A ladder of bounds on the lowest ¹Σ⁺, ³Σ⁺ and ³Π levels of BLi⁶⁺ at R = 0.4 bohr

Two electrons move in the continuum around fixed nuclei: B and Li are a distance R apart, where R = 0.4. In atomic units Ĥ = h₁ + h₂ + 1/r₁₂, with h = −∇²/2 − 5/r_B − 3/r_Li. Energies omit the nuclear repulsion, 15/0.4 = 37.5. The point group is C∞v, of whose rotations about the z axis only multiples of 45° are used to sort the states. In each of the sectors ¹Σ⁺ (totally symmetric), ³Σ⁺ and ³Π (transforming like x), the levels are E₀ ≤ E₁ ≤ …, with each multiplet counted once. Enclose E₀.

Bounds are rounded outwards (lower ones and ρ down, upper ones up). Percentage gaps come from the printed numbers.

The simplest bound unites the centres. With the hydrogen-like g_A = −∇²/2 − 8/r_A, h = (5/8)g_B + (3/8)g_Li, so dropping the repulsion and filling each g's shells gives at least −64 for singlets (1s²) and −40 for triplets (1s 2s). The states of h below −1.62 are counted by the eigenvalues above 1 of its Birman–Schwinger kernel. Expanding that in 1300 Sturmians, with a bound on the rest, shows that eigenvalue number 31 is at most 0.92, so there are only 30: 10×σ + 6×π + 3×δ + φ. Gaussian orbitals |i⟩ approximate those, and 3×π + 3×σ + δ more allow for correlation. Bounds on their residuals prove h ≥ Σ eᵢ|i⟩⟨i| − 1.62(1 − P), where P projects on all 41. These are the main ones used below, with their radius about the centre of charge, their mean inverse distance from each kind of centre (which shows where they sit) and their e:

orbital | √⟨r²⟩ | ⟨1/r_B⟩ | ⟨1/r_Li⟩ | e
1σ | 0.330 | 4.94 | 3.04 | −20.438
2σ | 0.577 | 2.47 | 3.04 | −9.822
1π | 0.766 | 1.70 | 1.60 | −7.207
3σ | 1.02 | 1.51 | 1.22 | −6.271
4σ | 1.5 | 0.98 | 1.09 | −3.970
5σ | 1.3 | 0.95 | 0.96 | −3.679
2π | 1.4 | 0.91 | 0.91 | −3.602
3π | 1.8 | 0.80 | 0.77 | −3.320
4π | 2.8 | 0.51 | 0.51 | −2.019

¹Σ⁺ has 13·14/2 (σ⊗σ) + 9·10/2 (π⊗π) + 4·5/2 (δ⊗δ) + 1·2/2 (φ⊗φ) = 147 configurations. ³Σ⁺ has 13·12/2 (σ⊗σ) + 9·8/2 (π⊗π) + 4·3/2 (δ⊗δ) = 120 configurations. ³Π has 13·9 (σ⊗π) + 9·4 (π⊗δ) + 4·1 (δ⊗φ) = 157 configurations. Without repulsion a configuration has its bare energy, the sum of its e. A state with an electron outside P is only known to lie above −20.438 − 1.62 = −22.058, a ceiling on every bound from these orbitals. Bazley's projection restores part of the repulsion: by Cauchy–Schwarz, 1/r₁₂ is at least the operator that is (Q r₁₂ Q)⁻¹ on a set Q of configurations and 0 elsewhere, so that replacement lowers every level.

Alone in Q, a configuration is lifted by 1/⟨r₁₂⟩, which is less than its true ⟨1/r₁₂⟩, while the others stay at their bare energies. The lowest few are:

sector | configuration | bare | ⟨r₁₂⟩ | bare + 1/⟨r₁₂⟩ | ⟨1/r₁₂⟩
¹Σ⁺ | (1σ)² | −20.438 − 20.438 = −40.876 | 0.4149 | −38.47 | 3.22
¹Σ⁺ | 1σ 2σ | −20.438 − 9.822 = −30.260 | 0.5497 | −28.44 | 2.54
¹Σ⁺ | 1σ 3σ | −20.438 − 6.271 = −26.709 | 0.9793 | −25.69 | 1.42
¹Σ⁺ | 1σ 4σ | −20.438 − 3.970 = −24.408 | 1.451 | −23.72 | 0.964
³Σ⁺ | 1σ 2σ | −20.438 − 9.822 = −30.260 | 0.6846 | −28.80 | 1.71
³Σ⁺ | 1σ 3σ | −20.438 − 6.271 = −26.709 | 0.9987 | −25.71 | 1.17
³Σ⁺ | 1σ 4σ | −20.438 − 3.970 = −24.408 | 1.460 | −23.72 | 0.844
³Σ⁺ | 1σ 5σ | −20.438 − 3.679 = −24.117 | 1.294 | −23.34 | 0.924
³Π | 1σ 1π | −20.438 − 7.207 = −27.645 | 0.8006 | −26.40 | 1.48
³Π | 1σ 2π | −20.438 − 3.602 = −24.040 | 1.330 | −23.29 | 0.892
³Π | 1σ 3π | −20.438 − 3.320 = −23.758 | 1.711 | −23.17 | 0.742
³Π | 1σ 4π | −20.438 − 2.019 = −22.457 | 2.620 | −22.08 | 0.499

With Q made of all configurations of the lowest orbitals (25 s in all), each sector's first two levels are bounded as follows:

orbitals | size of Q in ¹Σ⁺ | E₀ ≥ | E₁ ≥ | size of Q in ³Σ⁺ | E₀ ≥ | E₁ ≥ | size of Q in ³Π | E₀ ≥ | E₁ ≥
1 | 1 | −38.467 | −30.260 | 0 | −30.260 | −26.709 | 0 | −27.645 | −24.040
2 | 3 | −38.413 | −28.411 | 1 | −28.800 | −26.709 | 0 | −27.645 | −24.040
4 | 4 | −38.398 | −28.410 | 1 | −28.800 | −26.709 | 2 | −26.396 | −24.040
5 | 7 | −38.339 | −28.409 | 3 | −28.777 | −25.705 | 3 | −26.383 | −24.040
7 | 16 | −38.327 | −28.335 | 10 | −28.746 | −25.700 | 5 | −26.382 | −24.040
13 | 22 | −38.321 | −28.330 | 13 | −28.744 | −25.696 | 18 | −26.338 | −23.284
18 | 47 | −38.302 | −28.306 | 34 | −28.729 | −25.665 | 36 | −26.335 | −23.258
30 | 83 | −38.293 | −28.305 | 63 | −28.727 | −25.656 | 81 | −26.323 | −23.256
35 | 105 | −38.242 | −28.166 | 82 | −28.687 | −25.645 | 109 | −26.281 | −23.252
41 | 147 | −37.991 | −28.041 | 120 | −28.613 | −25.587 | 157 | −26.227 | −23.219

For a normalized ψ of K symmetrized correlated Gaussians, λ = ⟨Ĥ⟩ is an upper bound and r = (Ĥ − λ)ψ is the residual. If λ < ρ ≤ E₁, then (Ĥ − E₀)(Ĥ − ρ) ≥ 0, which gives Temple's E₀ ≥ λ − ‖r‖²/(ρ − λ). Even with half its kinetic energy, h is certified to stay above −34. So with T the electrons' kinetic energy and any s > 0, Ĥ + c ≥ (T + s)/2 for c = 68 + s/2. Dividing the product by Ĥ + c discounts the residual's short wavelengths, and gives the weighted bound E₀ ≥ λ − μ(ρ + c)/(ρ − λ) for a certified μ ≥ 2⟨r|(T + s)⁻¹|r⟩. Both norms are rounded up far enough to cover the rounding of λ.

¹Σ⁺ has ρ = −28.041, s = 20 and c = 78:

K | λ | ‖r‖² | μ | Temple's bound | weighted bound | seconds
4 | −37.514 | 222 | 0.502 | −61.0 | −40.162 | 0.2
8 | −37.703 | 155 | 0.163 | −53.8 | −38.546 | 0.5
16 | −37.760 | 69.5 | 0.0321 | −44.92 | −37.926 | 1.0
32 | −37.7721 | 35.8 | 0.00389 | −41.46 | −37.7921 | 2.3
64 | −37.77351 | 13.5 | 0.000326 | −39.17 | −37.77519 | 4.9
128 | −37.773632 | 5.43 | 2.35×10⁻⁵ | −38.332 | −37.773753 | 14
256 | −37.7736399 | 2.73 | 3.68×10⁻⁶ | −38.055 | −37.7736588 | 44

In the last row ρ − λ = 9.7326399, so the weighted bound subtracts 3.68×10⁻⁶·49.959/9.7326399 ≤ 0.0000189.

³Σ⁺ has ρ = −25.587, s = 20 and c = 78:

K | λ | ‖r‖² | μ | Temple's bound | weighted bound | seconds
4 | −27.897 | 231 | 1.17 | −127.9 | −54.444 | 0.2
8 | −28.367 | 166 | 0.403 | −88.1 | −35.965 | 0.4
16 | −28.536 | 91.8 | 0.0955 | −59.7 | −30.234 | 1.0
32 | −28.574 | 37.2 | 0.0124 | −41.1 | −28.792 | 2.1
64 | −28.5793 | 16.2 | 0.000926 | −34.00 | −28.5956 | 5.3
128 | −28.57971 | 4.96 | 9.54×10⁻⁵ | −30.24 | −28.58139 | 13
256 | −28.579745 | 2.92 | 1.38×10⁻⁵ | −29.556 | −28.579987 | 45

In the last row ρ − λ = 2.992745, so the weighted bound subtracts 1.38×10⁻⁵·52.413/2.992745 ≤ 0.000242.

³Π has ρ = −23.219, s = 20 and c = 78 (its Gaussians also reach ³Φ, which Bazley's bound puts above −22.058):

K | λ | ‖r‖² | μ | Temple's bound | weighted bound | seconds
4 | −25.862 | 150 | 0.533 | −82.7 | −36.910 | 0.3
8 | −26.140 | 80.0 | 0.108 | −53.6 | −28.166 | 0.7
16 | −26.196 | 43.7 | 0.0201 | −40.9 | −26.566 | 1.5
32 | −26.2055 | 21.6 | 0.00315 | −33.44 | −26.2633 | 3.2
64 | −26.20671 | 10.7 | 0.000514 | −29.79 | −26.21614 | 7.2
128 | −26.20687 | 4.64 | 0.000104 | −27.76 | −26.20878 | 18
256 | −26.206907 | 2.48 | 2.62×10⁻⁵ | −27.037 | −26.207388 | 60

In the last row ρ − λ = 2.987907, so the weighted bound subtracts 2.62×10⁻⁵·54.781/2.987907 ≤ 0.000481.

Here are the lower bounds together. In brackets is each one's gap to the best upper bound, relative to the ionization energy (the ion's ground energy, from a separate trial function, less this level's upper bound: −20.435 + 37.773 = 17.338 for ¹Σ⁺, −20.435 + 28.579 = 8.144 for ³Σ⁺, −20.435 + 26.206 = 5.771 for ³Π).

method | ¹Σ⁺ | ³Σ⁺ | ³Π
united centres | −64 (151%) | −40 (140%) | −40 (239%)
bare | −40.876 (18%) | −30.260 (21%) | −27.645 (25%)
Bazley, one configuration | −38.467 (4.0%) | −28.800 (2.7%) | −26.396 (3.3%)
Bazley, 41 orbitals | −37.991 (1.3%) | −28.613 (0.41%) | −26.227 (0.35%)
Temple | −38.055 (1.6%) | −29.556 (12%) | −27.037 (14%)
weighted | −37.7736588 (0.00011%) | −28.579987 (0.0030%) | −26.207388 (0.0083%)
E₀ ∈ | [−37.7736588, −37.7736399] | [−28.579987, −28.579745] | [−26.207388, −26.206907]

³Σ⁺ − ¹Σ⁺ is in [9.1936529, 9.1939138], and the first row whose bound on ³Σ⁺ proves that order is "bare". ³Π − ¹Σ⁺ is in [11.5662519, 11.5667518], and the first row whose bound on ³Π proves that order is "bare". Adding 37.5 for the centres puts ¹Σ⁺ above −0.274, at least 21.698 above separated ground-state B³⁺ + Li³⁺ (at most −(5 − 5/16)² ≤ −21.972, by a screened 1s² trial function). Adding 37.5 for the centres puts ³Σ⁺ above 8.920, at least 25.920 above separated ground-state B⁴⁺ + Li²⁺ (−25/2 − 9/2 = −17). The lowest triplet is ³Σ⁺, as the same methods give ³Π ≥ −26.207388, ³Δ ≥ −23.118 and at least −22.058 in every other sector. The last trial functions have these means, which are not bounds (Σ runs over the electrons, and equivalent centres are averaged):

state | kinetic energy | r₁₂ | 1/r₁₂ | Σ1/r_B | Σ1/r_Li
¹Σ⁺ | 24.506 | 0.445 | 2.973 | 9.406 | 6.074
³Σ⁺ | 23.707 | 0.717 | 1.638 | 7.240 | 5.907
³Π | 18.335 | 0.860 | 1.383 | 6.467 | 4.530